Five strictly correlated electrons in a row of two Gaussian dots

On a continuous line, the density ρ is a sum of normalized peaks, with weights 3 for exp(−x²) and 2 for exp(−(x − 2)²). Pairs at distance d repel with w = 1/d. V is the least mean repulsion of any plan, a joint distribution of the five positions with density ρ.

Bounds on the repulsion are rounded outwards (lower ones down, upper ones up), but the terms of a sum to the nearest. Gaps come from the printed numbers.

Let N(x) be the mean number to the left of x. For falling, convex w, Seidl's plan is optimal (Colombo, De Pascale and Di Marino): draw t uniformly from (0, 1), and put the electrons where N(x) = t, t + 1, t + 2, t + 3 and t + 4. It keeps the count in every interval as steady as whole numbers allow. Here the electrons' territories meet at x = −0.31, 0.29, 1.08 and 2.01.

To bound its energy, cut t into K equal slices. Since w is convex, a pair's mean repulsion in a slice is at least w at its mean distance (Jensen), and at most the chord of w there, drawn across all distances that the positions' ranges allow (w at the least, if they are unbounded). For K = 5, with the chords from unrounded positions:
t | ranges of the positions | mean positions | repulsion ≥ | ≤
0 to 0.2 | −∞ to −1.06, −0.31 to −0.18, 0.29 to 0.42, 1.08 to 1.28, 2.01 to 2.18 | −1.372, −0.242, 0.358, 1.177, 2.093 | 0.885 + 0.578 + 0.392 + 0.289 + 1.667 + 0.705 + 0.428 + 1.221 + 0.576 + 1.092 ≥ 7.83 | 8.74
0.2 to 0.4 | −1.06 to −0.79, −0.18 to −0.06, 0.42 to 0.56, 1.28 to 1.47, 2.18 to 2.37 | −0.912, −0.121, 0.490, 1.376, 2.275 | 1.264 + 0.713 + 0.437 + 0.314 + 1.637 + 0.668 + 0.417 + 1.129 + 0.560 + 1.112 ≥ 8.25 | 8.55
0.4 to 0.6 | −0.79 to −0.60, −0.06 to 0.06, 0.56 to 0.71, 1.47 to 1.66, 2.37 to 2.60 | −0.686, −0.003, 0.636, 1.566, 2.480 | 1.464 + 0.756 + 0.444 + 0.316 + 1.565 + 0.637 + 0.403 + 1.075 + 0.542 + 1.094 ≥ 8.29 | 8.58
0.6 to 0.8 | −0.60 to −0.44, 0.06 to 0.17, 0.71 to 0.89, 1.66 to 1.83, 2.60 to 2.91 | −0.5160, 0.1142, 0.7984, 1.7465, 2.7389 | 1.5868 + 0.7608 + 0.4420 + 0.3072 + 1.4616 + 0.6126 + 0.3810 + 1.0547 + 0.5153 + 1.0077 ≥ 8.12 | 8.41
0.8 to 1 | −0.44 to −0.31, 0.17 to 0.29, 0.89 to 1.08, 1.83 to 2.01, 2.91 to ∞ | −0.372, 0.233, 0.980, 1.920, 3.241 | 1.653 + 0.740 + 0.436 + 0.277 + 1.339 + 0.593 + 0.332 + 1.064 + 0.442 + 0.757 ≥ 7.63 | 8.38

Averaging over the slices, with the last upper bound standing for V in gap/V:
K | V ≥ | V ≤ | gap/V | time
1 | 7.90 | no bound | – | 0.01 s
2 | 7.98 | 11.37 | 42% | 0.01 s
5 | 8.024 | 8.532 | 6.3% | 0.03 s
20 | 8.044 | 8.088 | 0.55% | 0.09 s
100 | 8.0463 | 8.0500 | 0.046% | 0.4 s
500 | 8.04658 | 8.04698 | 0.0050% | 2 s

The dual certificate is the Kantorovich potential u, whose slope at x is the leftward force from the other electrons when one is at x. With u(−∞) = 0, uncertified and from unrounded positions:
x | ρ | N(x) | the others | u′ | u
−1.5 | 0.18 | 0.051 | −0.3, 0.3, 1.1, 2.1 | 1.19 | 2.06
−1 | 0.62 | 0.236 | −0.2, 0.4, 1.3, 2.2 | 2.17 | 2.87
−0.5 | 1.3 | 0.720 | 0.1, 0.8, 1.8, 2.8 | 3.42 | 4.29
0 | 1.7 | 1.505 | −0.7, 0.6, 1.6, 2.5 | 0.85 | 5.57
0.5 | 1.4 | 2.315 | −0.9, −0.1, 1.4, 2.3 | −1.62 | 5.27
1 | 1.0 | 2.921 | −0.4, 0.2, 1.9, 3.2 | −0.97 | 4.58
1.5 | 1.1 | 3.429 | −0.8, 0.0, 0.6, 2.4 | −0.57 | 4.17
2 | 1.2 | 3.993 | −0.3, 0.3, 1.1, 3.9 | −1.41 | 3.79
2.5 | 0.88 | 4.520 | −0.7, 0.0, 0.7, 1.6 | −1.75 | 2.89
3 | 0.42 | 4.843 | −0.4, 0.2, 0.9, 1.9 | −1.23 | 2.14
3.5 | 0.12 | 4.966 | −0.3, 0.3, 1.0, 2.0 | −0.76 | 1.65

Moving the peaks, with their shapes fixed (K = 200):
centres | V ≥ | V ≤
0, 1 | 11.6038 | 11.6056
0, 1.5 | 9.5648 | 9.5664
0, 3 | 6.5242 | 6.5255
0, 4 | 5.8935 | 5.8947